Bounds on He₄H₂⁸⁺ (line, R = 1.25 bohr) carried over from other molecules

Two electrons move in the continuum around fixed nuclei: He(1), He(2), H(1), He(3), H(2) and He(4) lie on a line in that order, with spacing R, where R = 1.25. In atomic units Ĥ = h₁ + h₂ + 1/r₁₂, with h = −∇²/2 − 2/r_He(1) − 2/r_He(2) − 1/r_H(1) − 2/r_He(3) − 1/r_H(2) − 2/r_He(4). Energies omit the nuclear repulsion, 4·2/1.25 + 4/1.25 + 1/2.5 + 2/2.5 + 2·4/2.5 + 2·2/3.75 + 4/3.75 + 2/5 + 4/5 + 4/6.25 ≈ 17.973. The point group is C∞v, of whose rotations about the z axis only multiples of 45° are used to sort the states. How well do certified results for other charges and sizes bound the energy E of its lowest singlet and triplet, with no new integral?

Bounds are rounded outwards (lower ones down, upper ones up), with L/κ and its weighted sum rounded down and the cost of missing charge up. Percentages come from the printed numbers.

Let another molecule have the certified lower bound L, and fit on some of these centres when enlarged κ times. Scaling gives κT − ΣZ/r + 1/r₁₂ ≥ L/κ with its charges Z, where T is the kinetic energy. From a library of solved molecules of comparable charge and size, a linear program picks some, with weights w that use no more repulsion than Ĥ has (Σw ≤ 1), and leave a share t = 1 − Σwκ ≥ 0 of T. If charges totalling z are missing once w is rounded down, they and tT are bounded like a hydrogenic atom, which costs z²/t for singlets and 5z²/(8t) for triplets. Then E is at least Σ wL/κ less that cost. Each row names a molecule, its charges and the centres that it is put on, and κ is the first two centres' distance here over that in the molecule (rounded up if irrational).

singlets of diatomics | L | κ | Z at He(1) | Z at He(2) | Z at H(1) | Z at He(3) | Z at H(2) | Z at He(4) | L/κ | w
C₂¹⁰⁺ (6, 6) on He(1), He(2) | −44.857 | 1.25/1.25 = 1 | 6 | 6 | 0 | 0 | 0 | 0 | −44.857 | 1/3
C₂¹⁰⁺ (6, 6) on H(1), He(3) | −44.857 | 1.25/1.25 = 1 | 0 | 0 | 6 | 6 | 0 | 0 | −44.857 | 1/18
C₂¹⁰⁺ (6, 6) on H(2), He(4) | −44.857 | 1.25/1.25 = 1 | 0 | 0 | 0 | 0 | 6 | 6 | −44.857 | 1/18
N₂¹²⁺ (7, 7) on H(1), H(2) | −57.682 | 2.5/1.5 = 5/3 | 0 | 0 | 7 | 0 | 7 | 0 | −34.610 | 2/21
N₂¹²⁺ (7, 7) on He(3), He(4) | −57.682 | 2.5/1.5 = 5/3 | 0 | 0 | 0 | 7 | 0 | 7 | −34.610 | 5/21
weighted sum |  | 1 | 2 | 2 | 1 | 2 | 1 | 2 | −31.4732 | 7/9

No charge is missing, so E ≥ −31.4732.

singlets of up to five centres | L | κ | Z at He(1) | Z at He(2) | Z at H(1) | Z at He(3) | Z at H(2) | Z at He(4) | L/κ | w
Be₄¹⁴⁺ (4, 4, 4, 4) on He(1), He(2), He(3), H(2) | −35.017 | 1.25/0.8 = 1.5625 | 4 | 4 | 0 | 4 | 4 | 0 | −22.411 | 0.106
Be₄¹⁴⁺ (4, 4, 4, 4) on He(2), H(1), H(2), He(4) | −35.017 | 1.25/0.8 = 1.5625 | 0 | 4 | 4 | 0 | 4 | 4 | −22.411 | 0.07
LiHe₂H⁶⁺ (3, 1, 2, 2) on He(4), H(2), He(3), H(1) | −9.972 | 1.25/2 = 0.625 | 0 | 0 | 2 | 2 | 1 | 3 | −15.956 | 0.007
LiHe₂H⁶⁺ (3, 2, 1, 2) on He(1), He(2), H(1), He(3) | −10.540 | 1.25/2 = 0.625 | 3 | 2 | 1 | 2 | 0 | 0 | −16.864 | 0.418
BeH₄⁶⁺ (4, 1, 1, 1, 1) on He(4), H(2), He(3), H(1), He(2) | −16.446 | 1.25/1.5 = 5/6 | 0 | 1 | 1 | 1 | 1 | 4 | −19.736 | 0.283
Be₂⁶⁺ (4, 4) on He(1), He(4) | −18.805 | 6.25/2.5 = 2.5 | 4 | 0 | 0 | 0 | 0 | 4 | −7.522 | 0.03
NC¹¹⁺ (7, 6) on He(1), He(2) | −56.939 | 1.25/1 = 1.25 | 7 | 6 | 0 | 0 | 0 | 0 | −45.552 | 0.028
O₂¹⁴⁺ (8, 8) on He(3), He(4) | −76.025 | 2.5/1.25 = 2 | 0 | 0 | 0 | 8 | 0 | 8 | −38.013 | 0.054
weighted sum |  | 23867/24000 | 1.994 | 1.991 | 0.995 | 1.989 | 0.994 | 1.985 | −20.2443 | 0.996

With z = 0.006 + 0.009 + 0.005 + 0.011 + 0.006 + 0.015 and t = 133/24000, E ≥ −20.2443 − 0.4880 = −20.7323.

singlets of up to six centres | L | κ | Z at He(1) | Z at He(2) | Z at H(1) | Z at He(3) | Z at H(2) | Z at He(4) | L/κ | w
He₅H⁹⁺ (2, 2, 2, 1, 2, 2) on He(4), H(2), He(3), H(1), He(2), He(1) | −12.810 | 1.25/1.25 = 1 | 2 | 2 | 1 | 2 | 2 | 2 | −12.810 | 1
weighted sum |  | 1 | 2 | 2 | 1 | 2 | 2 | 2 | −12.8100 | 1

No charge is missing (and a surplus only lowers the bound), so E ≥ −12.8100. From above, the library's best singlet trial function for this shape, that of H₆⁴⁺ (1, 1, 1, 1, 1, 1) on He(1), He(2), H(1), He(3), H(2), He(4), with κ = 0.625, has T ≤ 1.177, 1/r₁₂ ≤ 0.299 and Σ1/r ≥ 0.533 at He(1)/He(4), 1.023 at He(2)/H(2) and 1.236 at H(1)/He(3), so E ≤ 1.177/0.625² + (0.299 − 4·0.533 − 3·1.023 − 3·1.236)/0.625 ≤ −10.762.

triplets of diatomics | L | κ | Z at He(1) | Z at He(2) | Z at H(1) | Z at He(3) | Z at H(2) | Z at He(4) | L/κ | w
C₂¹⁰⁺ (6, 6) on He(1), He(2) | −44.837 | 1.25/1.25 = 1 | 6 | 6 | 0 | 0 | 0 | 0 | −44.837 | 1/3
C₂¹⁰⁺ (6, 6) on H(1), He(3) | −44.837 | 1.25/1.25 = 1 | 0 | 0 | 6 | 6 | 0 | 0 | −44.837 | 1/18
C₂¹⁰⁺ (6, 6) on H(2), He(4) | −44.837 | 1.25/1.25 = 1 | 0 | 0 | 0 | 0 | 6 | 6 | −44.837 | 1/18
N₂¹²⁺ (7, 7) on H(1), H(2) | −57.681 | 2.5/1.5 = 5/3 | 0 | 0 | 7 | 0 | 7 | 0 | −34.609 | 2/21
N₂¹²⁺ (7, 7) on He(3), He(4) | −57.681 | 2.5/1.5 = 5/3 | 0 | 0 | 0 | 7 | 0 | 7 | −34.609 | 5/21
weighted sum |  | 1 | 2 | 2 | 1 | 2 | 1 | 2 | −31.4639 | 7/9

No charge is missing, so E ≥ −31.4639.

triplets of up to five centres | L | κ | Z at He(1) | Z at He(2) | Z at H(1) | Z at He(3) | Z at H(2) | Z at He(4) | L/κ | w
CHeH⁷⁺ (6, 1, 2) on He(4), He(3), He(2) | −24.602 | 2.5/1.5 = 5/3 | 0 | 2 | 0 | 1 | 0 | 6 | −14.762 | 0.023
Be₄¹⁴⁺ (4, 4, 4, 4) on He(1), He(2), He(3), H(2) | −35.015 | 1.25/0.8 = 1.5625 | 4 | 4 | 0 | 4 | 4 | 0 | −22.410 | 0.148
LiHe₂H⁶⁺ (3, 2, 1, 2) on He(1), He(2), H(1), He(3) | −10.073 | 1.25/2 = 0.625 | 3 | 2 | 1 | 2 | 0 | 0 | −16.117 | 0.358
Be₄¹⁴⁺ (4, 4, 4, 4) on He(1), He(2), H(1), He(3) | −39.963 | 1.25/0.8 = 1.5625 | 4 | 4 | 4 | 4 | 0 | 0 | −25.577 | 0.058
BeH₄⁶⁺ (4, 1, 1, 1, 1) on He(4), H(2), He(3), H(1), He(2) | −12.842 | 1.25/1.5 = 5/6 | 0 | 1 | 1 | 1 | 1 | 4 | −15.411 | 0.405
NeB¹³⁺ (10, 5) on He(4), He(3) | −76.907 | 2.5/1 = 2.5 | 0 | 0 | 0 | 5 | 0 | 10 | −30.763 | 0.004
weighted sum |  | 4471/4800 | 1.898 | 1.991 | 0.995 | 1.988 | 0.997 | 1.798 | −17.2741 | 0.996

With z = 0.102 + 0.009 + 0.005 + 0.012 + 0.003 + 0.202 and t = 329/4800, E ≥ −17.2741 − 1.0112 = −18.2853.

triplets of up to six centres | L | κ | Z at He(1) | Z at He(2) | Z at H(1) | Z at He(3) | Z at H(2) | Z at He(4) | L/κ | w
He₅H⁹⁺ (2, 2, 2, 1, 2, 2) on He(4), H(2), He(3), H(1), He(2), He(1) | −12.762 | 1.25/1.25 = 1 | 2 | 2 | 1 | 2 | 2 | 2 | −12.762 | 1
weighted sum |  | 1 | 2 | 2 | 1 | 2 | 2 | 2 | −12.7620 | 1

No charge is missing (and a surplus only lowers the bound), so E ≥ −12.7620. From above, the library's best triplet trial function for this shape, that of He₅H⁹⁺ (2, 2, 2, 2, 1, 2) on He(1), He(2), H(1), He(3), H(2), He(4), with κ = 1, has T ≤ 4.433, 1/r₁₂ ≤ 0.509 and Σ1/r ≥ 1.212 at He(1), 2.374 at He(2), 2.248 at H(1), 2.170 at He(3), 0.956 at H(2) and 0.567 at He(4), so E ≤ 4.433 + (0.509 − 2·1.212 − 2·2.374 − 2.248 − 2·2.170 − 0.956 − 2·0.567) ≤ −10.908.

Solving this system directly shows the losses. In brackets is each bound's distance from the direct upper bound, relative to the ionization energy (the ion's ground energy, from a separate trial function, less this level's upper bound: −5.992 + 11.376 = 5.384 for ¹Σ⁺, −5.992 + 11.340 = 5.348 for ³Σ⁺):

spin | direct enclosure | direct, without electron repulsion | carried lower bounds | carried upper bound
singlet | [−11.38053, −11.37673] | −11.990 (11%) | −31.4732 (373%), −20.7323 (174%), −12.8100 (27%) | −10.762 (11%)
triplet | [−11.34212, −11.34083] | −11.736 (7.4%) | −31.4639 (376%), −18.2853 (130%), −12.7620 (27%) | −10.908 (8.1%)